The vorticity at which a superconducting disc nucleates in a uniform field

The linearized Ginzburg–Landau operator H = (−i∇ − A)² acts on the continuum disc r < 1, with ∂ψ/∂r = 0 at r = 1. The field is B = 14, so A_φ = 7r. Which angular factor e^(imφ) has the lowest level E, and what is E?

Bounds are rounded outwards (lower ones down, upper ones up). Gaps come from the printed numbers.

The enclosed flux is Φ = 7r² quanta, and sector m has the potential (m − Φ)²/r². Since 0 ≤ Φ ≤ 7, any m < 0 or m > 7 has a higher potential everywhere than the nearer of those two, and can't be lowest. Put x = r² and write the radial function as r^|m| f(x). For f > 0 obeying the boundary conditions, a sector's lowest level lies within the range of Hf/f (Barta). When its numerator and denominator are expanded in x^j(1 − x)^(n − j), with n the larger degree, Hf/f is a weighted mean of the ratios of their coefficients. Numerical solutions suggest separating the sectors at 7.4.

m = 4: Hf = −4x f″ − 20f′ − (56 − 49x)f, with f′(1) = −2f(1).
  f = 63 − 199x + 325x² − 355x³ + 286x⁴ − 174x⁵ + 77x⁶ − 22x⁷ + 3x⁸, f′ = −199 + 650x − 1065x² + 1144x³ − 870x⁴ + 462x⁵ − 154x⁶ + 24x⁷,
  Hf/f = (452 − 1369x + 1869x² − 803x³ − 2091x⁴ + 5278x⁵ − 6062x⁶ + 3853x⁷ − 1246x⁸ + 147x⁹)/(63 − 199x + 325x² − 355x³ + 286x⁴ − 174x⁵ + 77x⁶ − 22x⁷ + 3x⁸).
The ratios are 452/63 ≈ 7.17, 2699/368 ≈ 7.33, 7189/1001 ≈ 7.18, 11916/1640 ≈ 7.27, 12628/1775 ≈ 7.11, 9315/1314 ≈ 7.09, 4799/664 ≈ 7.23, 1569/221 ≈ 7.10, 312/44 ≈ 7.09, 28/4 ≈ 7.00, all below 7.4.

m = 0: Hf = −4x f″ − 4f′ + 49x f, with f′(1) = 0.
  f = 7 − 14x + 10x² − 2x³, f′ = −14 + 20x − 6x²,
  Hf/f = (56 + 183x − 614x² + 490x³ − 98x⁴)/(7 − 14x + 10x² − 2x³).
The ratios are 56/7 ≈ 8.00, 407/14 ≈ 29.07, 271/10 ≈ 27.10, 35/4 ≈ 8.75, 17/1 ≈ 17.00, all above 7.4.

m = 1: Hf = −4x f″ − 8f′ − (14 − 49x)f, with f′(1) = −½f(1).
  f = 20 − 57x + 76x² − 56x³ + 23x⁴ − 4x⁵, f′ = −57 + 152x − 168x² + 92x³ − 20x⁴,
  Hf/f = (176 − 46x − 1169x² + 2668x³ − 2586x⁴ + 1183x⁵ − 196x⁶)/(20 − 57x + 76x² − 56x³ + 23x⁴ − 4x⁵).
The ratios are 176/20 ≈ 8.80, 1010/63 ≈ 16.03, 1241/91 ≈ 13.64, 1052/78 ≈ 13.49, 584/41 ≈ 14.24, 165/13 ≈ 12.69, 30/2 ≈ 15.00, all above 7.4.

m = 2: Hf = −4x f″ − 12f′ − (28 − 49x)f, with f′(1) = −f(1).
  f = 12 − 36x + 52x² − 44x³ + 23x⁴ − 7x⁵ + x⁶, f′ = −36 + 104x − 132x² + 92x³ − 35x⁴ + 6x⁵,
  Hf/f = (96 − 68x − 580x² + 1572x³ − 1820x⁴ + 1131x⁵ − 371x⁶ + 49x⁷)/(12 − 36x + 52x² − 44x³ + 23x⁴ − 7x⁵ + x⁶).
The ratios are 96/12 ≈ 8.00, 604/48 ≈ 12.58, 1028/88 ≈ 11.68, 1012/96 ≈ 10.54, 668/67 ≈ 9.97, 299/30 ≈ 9.97, 83/8 ≈ 10.38, 9/1 ≈ 9.00, all above 7.4.

m = 3: Hf = −4x f″ − 16f′ − (42 − 49x)f, with f′(1) = −(3/2)f(1).
  f = 52 − 162x + 261x² − 273x³ + 198x⁴ − 97x⁵ + 29x⁶ − 4x⁷, f′ = −162 + 522x − 819x² + 792x³ − 485x⁴ + 174x⁵ − 28x⁶,
  Hf/f = (408 − 1088x + 756x² + 2079x³ − 6173x⁴ + 7512x⁵ − 4851x⁶ + 1589x⁷ − 196x⁸)/(52 − 162x + 261x² − 273x³ + 198x⁴ − 97x⁵ + 29x⁶ − 4x⁷).
The ratios are 408/52 ≈ 7.85, 2176/254 ≈ 8.57, 4564/583 ≈ 7.83, 6615/803 ≈ 8.24, 6042/718 ≈ 8.42, 3498/427 ≈ 8.19, 1353/165 ≈ 8.20, 310/38 ≈ 8.16, 36/4 ≈ 9.00, all above 7.4.

m = 5: Hf = −4x f″ − 24f′ − (70 − 49x)f, with f′(1) = −(5/2)f(1).
  f = 274 − 885x + 1461x² − 1612x³ + 1309x⁴ − 798x⁵ + 350x⁶ − 98x⁷ + 13x⁸, f′ = −885 + 2922x − 4836x² + 5236x³ − 3990x⁴ + 2100x⁵ − 686x⁶ + 104x⁷,
  Hf/f = (2060 − 6440x + 9117x² − 4067x³ − 11018x⁴ + 27601x⁵ − 30674x⁶ + 18602x⁷ − 5712x⁸ + 637x⁹)/(274 − 885x + 1461x² − 1612x³ + 1309x⁴ − 798x⁵ + 350x⁶ − 98x⁷ + 13x⁸).
The ratios are 2060/274 ≈ 7.52, 12100/1581 ≈ 7.65, 31757/4245 ≈ 7.48, 52472/6851 ≈ 7.66, 54957/7282 ≈ 7.55, 39361/5276 ≈ 7.46, 19705/2599 ≈ 7.58, 6298/839 ≈ 7.51, 1221/161 ≈ 7.58, 106/14 ≈ 7.57, all above 7.4.

m = 6: Hf = −4x f″ − 28f′ − (84 − 49x)f, with f′(1) = −3f(1).
  f = 25 − 82x + 131x² − 129x³ + 81x⁴ − 30x⁵ + 5x⁶, f′ = −82 + 262x − 387x² + 324x³ − 150x⁴ + 30x⁵,
  Hf/f = (196 − 271x − 1090x² + 4295x³ − 6525x⁴ + 5049x⁵ − 1890x⁶ + 245x⁷)/(25 − 82x + 131x² − 129x³ + 81x⁴ − 30x⁵ + 5x⁶).
The ratios are 196/25 ≈ 7.84, 1101/93 ≈ 11.84, 1400/164 ≈ 8.54, 1640/171 ≈ 9.59, 1195/110 ≈ 10.86, 395/44 ≈ 8.98, 109/10 ≈ 10.90, 9/1 ≈ 9.00, all above 7.4.

m = 7: Hf = −4x f″ − 32f′ − (98 − 49x)f, with f′(1) = −(7/2)f(1).
  f = 62 − 205x + 320x² − 298x³ + 171x⁴ − 56x⁵ + 8x⁶, f′ = −205 + 640x − 894x² + 684x³ − 280x⁴ + 48x⁵,
  Hf/f = (484 + 88x − 5645x² + 14788x³ − 17920x⁴ + 11371x⁵ − 3528x⁶ + 392x⁷)/(62 − 205x + 320x² − 298x³ + 171x⁴ − 56x⁵ + 8x⁶).
The ratios are 484/62 ≈ 7.81, 3476/229 ≈ 15.18, 5047/392 ≈ 12.88, 4823/397 ≈ 12.15, 3482/249 ≈ 13.98, 1373/96 ≈ 14.30, 297/21 ≈ 14.14, 30/2 ≈ 15.00, all above 7.4.

So the ground state has m = 4. Polynomials fitted to flatten Hf/f about the numerical energies, checked exactly, for it and for m = 5, which lies about 0.418 higher:
degree | E ≥ | E ≤ | m = 5 level ≥ | ≤ | E's gap/splitting | seconds
3 | −9 | 15 | −12 | 17 | 57 | 0.01
4 | 3.7 | 9.6 | 3.3 | 10.6 | 14 | 0.02
6 | 7.04 | 7.23 | 7.43 | 7.67 | 0.45 | 0.02
8 | 7.1329 | 7.1358 | 7.5508 | 7.5544 | 0.0069 | 0.03
11 | 7.1343638 | 7.1343661 | 7.5526264 | 7.5526293 | 5.5e-6 | 0.04

The candidate sectors' lowest levels are about 13.779 (m = 0), 12.667 (m = 1), 10.489 (m = 2), 8.295 (m = 3), 7.1344 (m = 4), 7.5526 (m = 5), 9.801 (m = 6) and 14.000 (m = 7). The commutator bound H ≥ B would claim 14, which is false here: it omits a boundary term.

The lowest sector as B is scaled:
factor | m | lower | upper
0.3 | 1 | 1.8454 | 1.8455
0.55 | 2 | 3.6119 | 3.6120
0.85 | 3 | 6.0661 | 6.0662
1 | 4 | 7.1343 | 7.1344
1.1 | 5 | 7.8859 | 7.8860